Handy–Bessis bounds for a superconducting island with Josephson energy −30 cos φ − 0.6 sin 2φ + 6 sin 3φ

A superconducting island has H = 4n² + V in units of its charging energy e²/2C, with V = −30 cos φ − 0.6 sin 2φ + 6 sin 3φ. The phase φ has period 2π, and n = −i d/dφ counts Cooper pairs, with no cut-off. V has a local minimum of −33.0 at φ ≈ −0.319; a local maximum of 33.8 at φ ≈ 2.80. Bound the lowest level, E₀.

Bounds, including derived ones, are rounded outwards (lower ones down, upper ones up). Widths come from the printed numbers.

The lowest state has no node, so cₜ = ∫ψ cos tφ dφ and sₜ = ∫ψ sin tφ dφ are the moments of a positive measure. For a test function h, (H − E)h = R with
  R = −4h″ + (−30 cos φ − 0.6 sin 2φ + 6 sin 3φ − E)h.
At E = E₀, ∫Rψ dφ = 0. Taking h = cos tφ and sin tφ gives
  −15cₜ₊₁ + [4t² − E]cₜ − 15cₜ₋₁ + 3sₜ₊₃ − 0.3sₜ₊₂ + 0.3sₜ₋₂ − 3sₜ₋₃ = 0
  −3cₜ₊₃ + 0.3cₜ₊₂ − 0.3cₜ₋₂ + 3cₜ₋₃ − 15sₜ₊₁ + [4t² − E]sₜ − 15sₜ₋₁ = 0
With c₀ = 1, in terms of E, c₁, s₁, c₂, s₂ and c₃,
  s₃ = (5E + 150c₁ + 3s₂)/30
  c₄ = (−3c₁ + 40s₁ − 10Es₁ + 30c₂ − 150s₂ + 3c₃)/30
  s₄ = (1500 + 5E − 250c₁ + 100Ec₁ + 30s₁ + 1500c₂ − 297s₂)/300
  c₅ = (−30 − 250E − 7203c₁ − 1460s₁ − 10Es₁ + 30c₂ + 1300s₂ − 100Es₂ + 3c₃)/300
  s₅ = (1500 + 5E + 14750c₁ + 100Ec₁ − 2970s₁ − 14500c₂ + 1000Ec₂ − 297s₂ + 15000c₃)/3000

Their Toeplitz matrix must be positive. Where that fails, some h has R > 0, which the integral above forbids at E₀. At E = −26,
  h = 80 + 60 cos φ − 30 sin φ + 40 cos 2φ − 10 sin 2φ + cos 3φ − 20 sin 3φ
  h″ = −60 cos φ + 30 sin φ − 160 cos 2φ + 40 sin 2φ − 9 cos 3φ + 180 sin 3φ
  R = 1123 − 1215 cos φ − 647.7 sin φ + 675 cos 2φ + 462 sin 2φ − 547 cos 3φ − 628 sin 3φ + 72 cos 4φ + 468 sin 4φ + 24 cos 5φ + 119.7 sin 5φ + 60 cos 6φ + 3 sin 6φ
R is positive, with minimum 22 at φ ≈ 0.862. As h > 0 too, the local energy E + R/h exceeds E, and E₀ > −26 (Barta).
At E = −19,
  h = −0.4 − 10 cos φ − 4 cos 2φ − sin 2φ − cos 3φ + 2 sin 3φ
  h″ = 10 cos φ + 16 cos 2φ + 4 sin 2φ + 9 cos 3φ − 18 sin 3φ
  R = 148.7 − 161.6 cos φ + 5.7 sin φ + 25 cos 2φ − 94.76 sin 2φ + 5 cos 3φ + 125.6 sin 3φ + 14.7 cos 4φ − 58.8 sin 4φ + 3.6 cos 5φ − 11.7 sin 5φ − 6 cos 6φ − 3 sin 6φ
R is positive, with minimum 1.2 at φ ≈ 0.364. Here h changes sign at φ ≈ −1.12 and 1.39. Kept only where h < 0, so that hR < 0, the test function is a trial state of energy below E, so E₀ < −19.
The table has the best bounds found as more moments are used, each with an exactly checked h. Diagonalization guides the search for E. The interval's width is relative to the first excitation energy, E₁ − E₀ ≈ 15.0.

moments up to | matrix size | E₀ | width | seconds
harmonic 4 | 5 | [−31.2, 0.3] | 2.1 | 0.03
harmonic 6 | 7 | [−25.0, −20.2] | 0.32 | 0.03
harmonic 8 | 9 | [−23.30, −22.81] | 0.033 | 0.05
harmonic 10 | 11 | [−23.086, −23.049] | 0.0025 | 0.07
harmonic 12 | 13 | [−23.0689, −23.0669] | 1.3×10⁻⁴ | 0.1
harmonic 14 | 15 | [−23.067966, −23.067892] | 4.9×10⁻⁶ | 0.1
harmonic 16 | 17 | [−23.0679304, −23.0679280] | 1.6×10⁻⁷ | 0.2

E₀ is concave in the coefficient of sin 3φ in V, with slope ⟨sin 3φ⟩. The same method gives E₀ ≥ −22.952696 at 5.4 and E₀ ≥ −23.195574 at 6.6. The chords to E₀ ≤ −23.0679280 at 6 put ⟨sin 3φ⟩ in [−0.213, −0.192], and diagonalization gives −0.203.

Let E* be the lowest level for V = −15 cos φ − 0.6 sin 2φ + 6 sin 3φ. With test functions h,
  R = −4h″ + (−15 cos φ − 0.6 sin 2φ + 6 sin 3φ − E)h
  −7.5cₜ₊₁ + [4t² − E]cₜ − 7.5cₜ₋₁ + 3sₜ₊₃ − 0.3sₜ₊₂ + 0.3sₜ₋₂ − 3sₜ₋₃ = 0
  −3cₜ₊₃ + 0.3cₜ₊₂ − 0.3cₜ₋₂ + 3cₜ₋₃ − 7.5sₜ₊₁ + [4t² − E]sₜ − 7.5sₜ₋₁ = 0
  s₃ = (5E + 75c₁ + 3s₂)/30
  c₄ = (−3c₁ + 40s₁ − 10Es₁ + 30c₂ − 75s₂ + 3c₃)/30
  s₄ = (750 + 5E − 325c₁ + 100Ec₁ + 30s₁ + 750c₂ − 297s₂)/300
At E = −13,
  h = 280 + 160 cos φ − 70 sin φ + 100 cos 2φ + cos 3φ − 50 sin 3φ
  h″ = −160 cos φ + 70 sin φ − 400 cos 2φ − 9 cos 3φ + 450 sin 3φ
  R = 2290 − 2194 cos φ − 937.7 sin φ + 1482.5 cos 2φ + 1212 sin 2φ − 722 cos 3φ − 818 sin 3φ + 202.5 cos 4φ + 825 sin 4φ − 15 cos 5φ + 299.7 sin 5φ + 150 cos 6φ + 3 sin 6φ
R is positive, with minimum 88 at φ ≈ −0.391. Also h > 0, so E* > −13.
At E = −6,
  h = −110 − 250 cos φ − 30 sin φ − 100 cos 2φ + 40 sin 2φ − cos 3φ + 20 sin 3φ
  h″ = 250 cos φ + 30 sin φ + 400 cos 2φ − 160 sin 2φ + 9 cos 3φ − 180 sin 3φ
  R = 1263 + 23 cos φ − 825.3 sin φ − 407.5 cos 2φ + 271 sin 2φ + 699 cos 3φ − 45 sin 3φ + 109.5 cos 4φ − 870 sin 4φ − 114 cos 5φ − 299.7 sin 5φ − 60 cos 6φ − 3 sin 6φ
R is positive, with minimum 12 at φ ≈ 0.446. Here h changes sign at φ ≈ −1.46 and 2.05, so E* < −6.
Moments up to harmonic 16 put E* in [−10.3359186, −10.3359159], and E* − E₀ in [12.7320094, 12.7320145].